Band minimum with Rashba spin–orbit coupling, in a square lattice with plane group p4mm

A spin-½ particle in the infinite plane has H = p² + 0.5 p₁σy − 0.5 p₂σx + V, where p₁ and p₂ are the components of −i∇ along ∇x and across it (on the side of ∇y), and

V = −0.5 C₁ + 0.6 C₂ − 0.2 C₃
C₁ = cos x + cos y
C₂ = cos x cos y
C₃ = cos 2x + cos 2y

Lengths are in units of a/2π and energies of (2πħ/a)²/2m, for a square of side a. Reciprocal vectors G = (h, j) have integer entries, and |G|² = h² + j². Bound its least energy E₁ over all Bloch vectors.

Bounds are rounded outwards (lower ones down, upper ones up), and squared distances are rounded up. Percentages come from the printed numbers.

Term by term V ≥ −(0.5×2 + 0.6×1 + 0.2×2) = −2, and subdividing the cell proves V ≥ v = −1.01. First bound E₀, the least energy of p² + V, whose eigenfunction is positive and so fully symmetric.

function | t = p² | mean square
f₁ = 1 | 0 | 1
f₂ = cos x + cos y | 1 | 1
f₃ = cos x cos y | 2 | 1/4
f₄ = cos 2x + cos 2y | 4 | 1
f₅ = cos 2x cos y + cos x cos 2y | 5 | 1/2
f₆ = cos 3x + cos 3y | 9 | 1

C₁f₁ = f₂
C₂f₁ = f₃
C₃f₁ = f₄
Vf₁ = −0.5 f₂ + 0.6 f₃ − 0.2 f₄
C₁f₂ = f₁ + 2 f₃ + (1/2) f₄
C₂f₂ = (1/2) f₂ + (1/2) f₅
C₃f₂ = (1/2) f₂ + f₅ + (1/2) f₆
Vf₂ = −0.5 f₁ + 0.2 f₂ − f₃ − 0.25 f₄ + 0.1 f₅ − 0.1 f₆

Orthogonal to f₁ and f₂, p² + V ≥ t + v ≥ 2 − 1.01 = 0.99. So E = −0.217 is a lower bound if the Schur complement of p² + V − E on f₁ and f₂ is nonnegative. Each other function lowers that by at most the product of its couplings over t + v − E, which leaves [[a, b], [b, c]], with
a = 0.217 − 0.09/1.207 − 0.04/3.207 ≥ 0.1299
c = 1.417 − 0.25/1.207 − 0.0625/3.207 − 0.005/4.207 − 0.01/8.207 ≥ 1.1879
|b| = |−0.5 + 0.15/1.207 − 0.05/3.207| ≤ 0.3914
As a > 0 and ac ≥ b², E₀ ≥ −0.217. From above, f₁ + u f₂ has energy (−u + 1.2 u²)/(1 + u²), and u = 0.36 gives E₀ ≤ −0.181. More functions give −0.20844 ≤ E₀ ≤ −0.20843.

Without V the least energy is min [p² − 0.5 |p|] = −0.0625, so E₁ ≥ −1.0725. Multiplying the minimizing spinor plane wave by that eigenfunction gives E₁ ≤ E₀ − 0.0625 ≤ −0.2709. Completing squares, H = (p₁ + 0.25σy)² + (p₂ − 0.25σx)² − 0.125 + V. A gauge field, even a matrix one, can't bring the kinetic energy below that of the spinor's modulus, so this diamagnetic inequality gives E₁ ≥ E₀ − 0.125 ≥ −0.3335. Or give a share s of p² to the spin terms and the rest to V, and add the two parts' least energies. These rows include the best of s = 0.1, 0.2, …, 0.9:

s | spin part ≥ | lattice part ≥ | E₁ ≥
0.3 | −0.2084 | −0.2576 | −0.4660
0.5 | −0.1250 | −0.3052 | −0.4302
0.7 | −0.0893 | −0.3764 | −0.4657

V's symmetries, with the spin turned to match, and time reversal leave 1/8 of the zone, a triangle with corners Γ = (0, 0), X = (1/2, 0) and M = (1/2, 1/2). Keep 74 spinor waves, and use H ≥ p² − 0.5 |p| − 1.01 on the rest, with |p| ≥ |G| − max |k|, in a Schur complement at energy 0.5, to get a lower matrix. Cut the domain into cells, and let μ be the lower matrix's least eigenvalue at k, which is at most the lowest band there. For any point c, μ − |k − c|² is concave in k, so its least value at the corners bounds the whole cell. With rounded entries, eight triangles give E₁ ≥ −0.2948:

corners | μ there | c | squared distance to c | least difference
Γ, (1/4, 0), (1/8, 1/8) | −0.2335, −0.2821, −0.2802 | (0.19, 0.06) | 0.0397, 0.0072, 0.0085 | −0.2893
(1/8, 1/8), (1/4, 0), (1/4, 1/8) | −0.2802, −0.2821, −0.2854 | (0.21, 0.08) | 0.0093, 0.0080, 0.0037 | −0.2901
(1/8, 1/8), (1/4, 1/8), (1/4, 1/4) | −0.2802, −0.2854, −0.2837 | (0.21, 0.18) | 0.0103, 0.0047, 0.0065 | −0.2905
(1/4, 0), (3/8, 1/8), (1/4, 1/8) | −0.2821, −0.2713, −0.2854 | (0.26, 0.08) | 0.0065, 0.0153, 0.0022 | −0.2886
(1/4, 0), X, (3/8, 1/8) | −0.2821, −0.2300, −0.2713 | (0.29, 0.04) | 0.0032, 0.0457, 0.0145 | −0.2858
(1/4, 1/8), (3/8, 1/8), (1/4, 1/4) | −0.2854, −0.2713, −0.2837 | (0.26, 0.18) | 0.0032, 0.0163, 0.0050 | −0.2887
(1/4, 1/4), X, (1/2, 1/4) | −0.2837, −0.2300, −0.2523 | (0.32, 0.18) | 0.0098, 0.0648, 0.0373 | −0.2948
(1/4, 1/4), (1/2, 1/4), M | −0.2837, −0.2523, −0.1867 | (0.31, 0.25) | 0.0036, 0.0361, 0.0986 | −0.2884

Ritz's value at about (0.199, 0.195), found by the bisection below, gives E₁ ≤ −0.287374. The slack is the distance to the best upper bound, as a share of E₀ − E₁ ≈ 0.0789. Now bisect the worst cell repeatedly, each half keeping its parent's bound if that is better. Here the corner values and distances aren't rounded.

method | E₁ ≥ | slack | time
diamagnetic | −0.3335 | 58% | –
sharing, s = 0.5 | −0.4302 | 181% | –
one triangle | −0.3370 | 63% | 6 ms
eight triangles | −0.2939 | 8.3% | 95 ms
30 triangles | −0.28755 | 0.22% | 0.3 s
120 triangles | −0.287396 | 0.028% | 1.3 s

So −0.287396 ≤ E₁ ≤ −0.287374. At Γ the band is at least −0.2335, so the minimum isn't there. The spin terms gain between 1.26 and 1.27 times what they do without V. At other couplings:

spin–orbit terms times | E₀ − E₁ | without V | a near-best k
0.5 | [0.0187, 0.0188] | 0.0156 | (0.09, 0.09)
1 | [0.0789, 0.0790] | 0.0625 | (0.20, 0.20)
1.5 | [0.1928, 0.1930] | 0.1406 | (0.33, 0.32)